Weighted cluster bounds for the t–J model on the square bilayer at n = 1/2

Spin-½ electrons move on an infinite two-dimensional lattice with sites A and B in each cell, and the operators c are projected so that no site is doubly occupied. Each cell's bonds, with the far end's cell offset in brackets, are of two types:
  α: A–A(1,0), B–B(1,0), A–A(0,1), B–B(0,1), with t = 1, J = 0.2
  β (between the layers): A–B, with t = 0.5, J = 0.05
Each site has five bonds.

  H = Σ_bonds [−t T_ij + J(S_i·S_j − (1/4) n_i n_j)],

with T_ij = Σ_σ (c†_iσ c_jσ + h.c.), n_i = n_i↑ + n_i↓ and S_i the spin at i. There are n = 1/2 electrons per site, or 1 per cell, and e is the ground-state energy per site. How well do clusters of 2 to 10 sites bound e from below?

Bounds are rounded outwards (lower ones down, upper ones up). Unless stated otherwise, gaps and percentages come from the printed numbers.

Single bonds. First write H as a sum of two-site operators h.
  α, 4 per cell: h = −T_12 + 0.2 S_1·S_2 − 0.05 n_1 n_2. With N = 0 to 2 electrons the lowest levels are 0, −1 and −0.2.
  β, 1 per cell: h = −0.5 T_12 + 0.05 S_1·S_2 − 0.0125 n_1 n_2. The levels are 0, −0.5 and −0.05.
The minima add, so e ≥ [4 × (−1) − 0.5]/2 = −2.2500.

Upper bounds come from trial states. Uncorrelated sites, filled at random, have energy −17/640. A Fermi sea with one fixed spin direction on each site (a net spin of 0.25 per site) gives e ≤ −0.8419. Separate strips holding 4/5 of the bonds, in matrix-product states of bond dimension 120, give e ≤ −0.8463. A gap is the distance from a lower bound to −0.8463, relative to the energy −17/640 + 0.8463 ≈ 0.8197 gained over the uncorrelated sites.

Anderson's clusters. Averaging a ground state over the lattice's symmetries keeps its energy and gives equivalent terms equal means. All sites are equivalent. So if a cluster operator h has the same total coefficient, for each type of term, as one cell of H − μ Σ n_i, then 2e − μ = ⟨h⟩, which is at least the lowest level λ of h over all sectors of particle number and Sᶻ. Each bound has its own best μ, and a cluster's means refer to a mixture of the lowest states of h with the right density. The table gives the lower bound on e when each total is shared equally, and when the shares are optimized. Sites are named by position, so B10 is site B of cell (1,0).
row | sites | shape | bonds | largest sector | equal weights | optimized | gap | seconds
(a) | A00 B00 A01 | path | 1α 1β | 6 | −2.0237 | −2.0235 | 144% | <0.1
(b) | A00 B00 A01 B01 | 4-ring | 2α 2β | 12 | −2.0235 | −2.0235 | 144% | <0.1
(c) | A00 B00 A01 A10 | star | 2α 1β | 12 | −1.6144 | −1.6055 | 93% | <0.1
(d) | A00 B00 A01 A10 A11 | 4-ring, one dangling site | 4α 1β | 30 | −1.5170 | −1.5090 | 81% | <0.1
(e) | A00 A01 B01 A02 A11 | star | 3α 1β | 30 | −1.4455 | −1.4362 | 72% | <0.1
(f) | A00 B00 A01 B01 A10 A11 | two 4-rings | 5α 2β | 90 | −1.5860 | −1.4845 | 78% | 0.2
(g) | A01 A10 A11 B11 A12 A21 | star | 4α 1β | 90 | −1.3032 | −1.2673 | 51% | <0.1
(h) | A00 A01 B01 A02 A10 A11 A12 | two 4-rings, one dangling site | 7α 1β | 210 | −1.3372 | −1.2729 | 52% | 0.3
(i) | A01 A02 A10 A11 B11 A12 A21 | 4-ring, three dangling sites | 6α 1β | 210 | −1.3219 | −1.2508 | 49% | 0.4
(j) | A00 B00 A01 B01 A10 B10 A11 B11 | six 4-rings | 8α 4β | 560 | −1.4696 | −1.4696 | 76% | 0.2
(k) | A00 A01 A02 A10 A11 B11 A12 A21 | two 4-rings, two dangling sites | 8α 1β | 560 | −1.3018 | −1.2142 | 45% | 1
(l) | A00 B00 A01 B01 A02 A10 B10 A11 B11 | six 4-rings, one dangling site | 9α 4β | 1680 | −1.3908 | −1.3105 | 57% | 3
(m) | A00 A01 B01 A02 A10 A11 B11 A12 A21 | three 4-rings, one dangling site | 9α 2β | 1680 | −1.3079 | −1.1876 | 42% | 3
(n) | A00 B00 A01 B01 A02 A10 B10 A11 B11 A12 | seven 4-rings | 11α 4β | 4200 | −1.3420 | −1.2246 | 46% | 10
(o) | A01 B01 A10 B10 A11 B11 A12 B12 A21 B21 | four 4-rings | 8α 5β | 4200 | −1.2707 | −1.2527 | 50% | 3
With equal weights (f), (h), (i), (j), (l), (m) and (n) each lose to some smaller cluster. Optimized, (g) with 6 sites beats every equal-weight row. At equal size, optimized (c) beats (b), (e) beats (d), (g) beats (f), (i) beats (h), (k) beats (j) and (m) beats (l) despite having fewer bonds.

Number the sites as listed, from 1. Row (a) has bonds α 13, β 12. Its optimized weights, at μ = −0.425, round to
  h = −4 T_13 − 0.5 T_12 + 0.8 S_1·S_3 + 0.05 S_1·S_2 − 0.2 n_1 n_3 − 0.0125 n_1 n_2 + 0.425 n_1 + 0.025 n_2 + 0.4 n_3.
With 0, 1, 2, … electrons the lowest levels are about 0.00, −3.622, −3.622, 0.04. The proved minimum gives e ≥ [−3.6219 − 0.425]/2 ≥ −2.0235.

Row (e) has bonds α 12 24 25, β 23. Its optimized weights, at μ = 0.54, round to
  h = −4(T_12 + T_24 + T_25)/3 − 0.5 T_23 + 0.8(S_1·S_2 + S_2·S_4 + S_2·S_5)/3 + 0.05 S_2·S_3 − 0.2(n_1 n_2 + n_2 n_4 + n_2 n_5)/3 − 0.0125 n_2 n_3 − (n_1 + n_4 + n_5)/3 − 0.05 n_2 − 0.03 n_3.
The levels are about 0.00, −2.55, −3.414, −3.412, −3.411, −1.63. The proved minimum gives e ≥ [−3.4139 + 0.54]/2 ≥ −1.4370. A separate certificate, not shown, has less rounded coefficients, and its own minimum over all particle numbers gives −1.4362.

Row (g) has bonds α 13 23 35 36, β 34. Its optimized weights, at μ = 0.37, round to
  h = −4(T_13 + T_23 + T_35 + T_36)/4 − 0.5 T_34 + 0.8(S_1·S_3 + S_2·S_3 + S_3·S_5 + S_3·S_6)/4 + 0.05 S_3·S_4 − 0.2(n_1 n_3 + n_2 n_3 + n_3 n_5 + n_3 n_6)/4 − 0.0125 n_3 n_4 − 0.75(n_1 + n_2 + n_5 + n_6)/4 + 0.05 n_3 − 0.04 n_4.
The levels are about 0.00, −2.13, −2.905, −2.903, −2.906, −2.891, −1.26. The proved minimum gives e ≥ [−2.9061 + 0.37]/2 ≥ −1.2681. A separate certificate with less rounded coefficients gives −1.2673.

Row (i) has bonds α 12 14 26 34 46 47, β 45. In its certificate, at μ = 0.15, h is the sum over rows of the coefficient times the average of the operators.
operators | equal share | mean at equal shares (uncertified) | optimized coefficient, rounded
T_ij on α bonds, total −4:
  T_12, T_26 | 1/3 | 0.68 | −0.42
  T_14, T_46 | 1/3 | 0.46 | −1.87
  T_34, T_47 | 1/3 | 0.57 | −1.71
S_i·S_j on α bonds, total 0.8:
  S_1·S_2, S_2·S_6 | 1/3 | −0.12 | 0.26
  S_1·S_4, S_4·S_6 | 1/3 | −0.05 | 0.61
  S_3·S_4, S_4·S_7 | 1/3 | −0.08 | −0.07
n_i n_j on α bonds, total −0.2:
  n_1 n_2, n_2 n_6 | 1/3 | 0.18 | −0.53
  n_1 n_4, n_4 n_6 | 1/3 | 0.24 | 0.17
  n_3 n_4, n_4 n_7 | 1/3 | 0.18 | 0.16
n_i, total −0.3:
  n_1, n_6 | 2/7 | 0.55 | 0.06
  n_2 | 1/7 | 0.53 | 0.32
  n_3, n_7 | 2/7 | 0.46 | −0.43
  n_4 | 1/7 | 0.52 | −0.19
  n_5 | 1/7 | 0.42 | −0.06
The terms that leave no choice add −0.5 T_45 + 0.05 S_4·S_5 − 0.0125 n_4 n_5.
The levels are about 0.00, −2.01, −2.625, −2.651, −2.653, −2.648, −2.52, −0.95. The proved minimum gives e ≥ [−2.6533 + 0.15]/2 ≥ −1.2517. A separate certificate with less rounded coefficients gives −1.2508. Equal weights let ⟨T_12⟩ exceed ⟨T_14⟩ by 0.22, and the optimum brings both to about 0.55.

Reweighting (i) gains 0.0711, or 15% of its gap at equal weights. By the unrounded bounds of separate runs, reweighting only T_ij gives 76% of that gain, only S_i·S_j gives 28%, only n_i gives 12% and only n_i n_j gives 12%. Reweighting all but T_ij gives 86%, all but S_i·S_j gives 99%, all but n_i gives 93% and all but n_i n_j gives 99%.

The gap 0.4045 of (i) splits among the terms of H by the difference of their uncertified means:
term | coefficient per site | mean in the bound | in the best trial state | part of the gap
T_ij on α bonds | −2 | 0.5549 | 0.3864 | 0.337
T_ij on β bonds | −0.25 | 0.3599 | 0.1372 | 0.056
S_i·S_j on α bonds | 0.4 | −0.0725 | −0.0429 | 0.012
Three smaller terms, not listed, make up −0.0001.

Result: −1.1876 ≤ e ≤ −0.8463, a gap of 42%. The lower bound comes from row (m), by a separate certificate that is not shown.